Nucleation of superconductivity in a film in a stepped magnetic field

The linearized Ginzburg–Landau operator H = −∂²/∂x² + (−i∂/∂y − A(x))² acts in the continuum strip, with ∂ψ/∂x = ½ψ at x = 0 and ∂ψ/∂x = −½ψ at x = 3. The field B = A′ is 0.5 for 0 < x < 1 and 0 for 1 < x < 3, and A(0) = 0. Enclose E, the bottom of the spectrum.

Bounds are rounded outwards (lower ones down, upper ones up), and the least values of G and the parabolas' minima are rounded down. Gaps come from the printed numbers.

Here A = ½x and 0.5 in turn. For ψ = e^(iky)f(x), the potential for f is (A − k)², with lowest level E(k).

From above, take f = 27 + 12x − 4x² on 0 < x < 3.
x | ∫f² | ∫f′² | ∫Af² | ∫A²f²
0 to 1 | 5041/5 | 208/3 | 16379/60 | 13191/140
1 to 3 | 11402/5 | 224/3 | 5701/5 | 5701/10
The best k is ⟨A⟩ ≈ 0.42972, with energy 0.0438 + 0.2020 − 0.1847 + 0.2217 (the last from the boundary), so E ≤ 0.283.

At k = 0.4, for any continuous F, expanding ∫(f′ + Ff)² ≥ 0 bounds E(k) by the least of G = F′ − F² + (A − 0.4)².
x | F | G | least
0 to 0.25 | −0.5 + 0.36x | 0.27 − 0.04x + 0.1204x² | 0.266
0.25 to 0.5 | −0.5 + 0.36x | 0.27 − 0.04x + 0.1204x² | 0.267
0.5 to 0.75 | −0.48 + 0.32x | 0.2496 − 0.0928x + 0.1476x² | 0.240
0.75 to 1 | −0.48 + 0.32x | 0.2496 − 0.0928x + 0.1476x² | 0.263
1 to 1.25 | −0.44 + 0.28x | 0.0964 + 0.2464x − 0.0784x² | 0.264
1.25 to 1.5 | −0.39 + 0.24x | 0.0979 + 0.1872x − 0.0576x² | 0.241
1.5 to 1.75 | −0.39 + 0.24x | 0.0979 + 0.1872x − 0.0576x² | 0.249
1.75 to 2 | −0.39 + 0.24x | 0.0979 + 0.1872x − 0.0576x² | 0.241
2 to 2.25 | −0.47 + 0.28x | 0.0691 + 0.2632x − 0.0784x² | 0.264
2.25 to 2.5 | −0.56 + 0.32x | 0.0164 + 0.3584x − 0.1024x² | 0.272
2.5 to 2.75 | −0.66 + 0.36x | −0.0656 + 0.4752x − 0.1296x² | 0.261
2.75 to 3 | −0.88 + 0.44x | −0.3244 + 0.7744x − 0.1936x² | 0.256
The boundary terms have the right sign, as F(0) = −0.5 ≥ −0.5 and F(3) = 0.44 ≤ 0.5, so E(0.4) ≥ 0.240, against an uncertified estimate of 0.282.

A ranges from 0 to 0.5, and beyond those k the potential only rises. In between, E(k) − k² is a minimum of functions linear in k, so it's concave and lies above its chords. Fine step potentials bound E(k) at each node:
k | E(k) ≥ | parabola below E back to the last node (rounded) | its minimum
0 | 0.464 | – | –
0.5 | 0.285 | k² − 0.8580k + 0.4640 | 0.279 at 0.43
The weakest stretch, 0 to 0.5, gives E ≥ 0.279.

Finite elements at k = 0.435 give E ≤ 0.280930. Adding nodes where the bound is weakest, with each E(k) bounded to five places:
nodes | weakest k | lower | gap/max abs(B) | seconds
2 | 0.43 | 0.28002 | 0.0018 | 0.05
4 | 0.43 | 0.280918 | 2.4e-5 | 0.09
With 4 nodes, the parabolas stay above the unrounded upper bound outside [0.4, 0.44], so any minimizing k lies there.

At k = 0.435, ⟨x⟩ ≈ 1.52, ⟨(A − k)²⟩ ≈ 0.0161 and E″ ≈ 1.9, and the regions hold 0.2913 and 0.7087 of the state (uncertified).